Rydberg blockade on a pentagonal cupola, at detuning Δ = 0.5

Among 15 atoms, the blockaded pairs are the path 1–2–…–10, the path 11–12–…–15, 1–10, 1–11, 2–11, 3–12, 4–12, 5–13, 6–13, 7–14, 8–14, 9–15, 10–15, 11–15. No such pair may be doubly excited. In units of half the Rabi frequency, H = −Σ σˣᵢ − Δk on the allowed configurations, where k counts excited atoms and Δ = 0.5. Bound the lowest energy E₀.

Bounds, including those on Hψ/ψ, ⟨k⟩ and the cliques' levels, are rounded outwards (lower ones down, upper ones up). Widths come from the printed bounds.

Keeping the blockade only inside the cliques {1,2,11}, {3,4,12}, {5,6,13}, {7,8,14}, {9,10,15} enlarges the space, which can only lower the energy. Each clique is then a superatom whose drive grows as √size, with lowest level −(0.5 + √(0.25 + 4×3))/2 = −2, so E₀ ≥ −5×2 = −10.

Off-diagonal elements are ≤ 0, so E₀ ≥ min Hψ/ψ for any ψ > 0 (Barta). The N(k) configurations with k excitations leave at most F(k) atoms free to be excited. Take ψ = 0.67ᵏ. Then Hψ/ψ (last column) is lowest for an excited set that leaves the most free:
k | N | such a set | its free atoms | F | −k/0.67 − 0.5k − 0.67F ≥
0 | 1 | {} | {1…15} | 15 | −10.05
1 | 15 | {1} | {3…9,12,13,14,15} | 11 | −9.37
2 | 80 | {1,3} | {5…9,13,14,15} | 8 | −9.35
3 | 185 | {1,8,15} | {3,4,5,6,12,13} | 6 | −10
4 | 180 | {1,3,8,15} | {5,6,13} | 3 | −9.99
5 | 57 | {1,3,5,7,9} | {} | 0 | −9.97
So this ψ gives E₀ ≥ −10.05. From above, ψ = 0.65ᵏ weights the rows by N×0.4225ᵏ ≈ 1, 6.34, 14.3, 14.0, 5.74, 0.767. The unrounded weights give ⟨k⟩ ≥ 2.4608, so E₀ ≤ −(0.5 + 2/0.65)⟨k⟩ ≤ −8.80.

Now let ψ be any function of k. Barta gives E₀ ≥ −9.77 if every ratio r(k) = ψ(k+1)/ψ(k) has F(k)r(k) ≤ 9.77 − 0.5k − k/r(k−1). Rounding each down:
  r(0) = 9.77/15 → 0.651
  r(1) = (9.77 − 0.5 − 1/0.651)/11 → 0.703
  r(2) = (9.77 − 1 − 2/0.703)/8 → 0.74
  r(3) = (9.77 − 1.5 − 3/0.74)/6 → 0.702
  r(4) = (9.77 − 2 − 4/0.702)/3 → 0.69
and finally 9.77 − 2.5 − 5/0.69 ≈ 0.024 ≥ 0. This is a tridiagonal eigenproblem with squared off-diagonals (k+1)F(k) = 15, 22, 24, 24, 15. Rayleigh's upper bound replaces F(k) by its mean (k+1)N(k+1)/N(k), giving 15, 2²×80/15 ≈ 21.3, 3²×185/80 ≈ 20.8, 4²×180/185 ≈ 15.6, 5²×57/180 ≈ 7.92.

Barta's and Rayleigh's bounds, each optimized separately, with parameters counted after symmetry and widths relative to the 6.371 that driving provably gains below −2.5:
  ψ(k), from the two tridiagonal eigenvalues (5 parameters): [−9.7652, −8.8211], 15%
  a factor per excited atom (2 parameters): [−10.0001, −8.8104], 19%
  × a function of k (6 parameters): [−9.7652, −8.8276], 15%
  × a factor per free atom (8 parameters): [−9.0200, −8.8687], 2.4%
  × second-neighbour pair factors (11 parameters): [−8.9668, −8.8693], 1.5%
  eigenvector (all 518 configurations): [−8.8711, −8.8710]

Eigenvectors also give E₀ ≥ −8.2565 at Δ = 0.25 and −9.5383 at 0.75. By concavity in Δ, the ground state's ⟨k⟩ lies between 4(8.871 − 8.2565) = 2.458 and 4(9.5383 − 8.871) = 2.6692.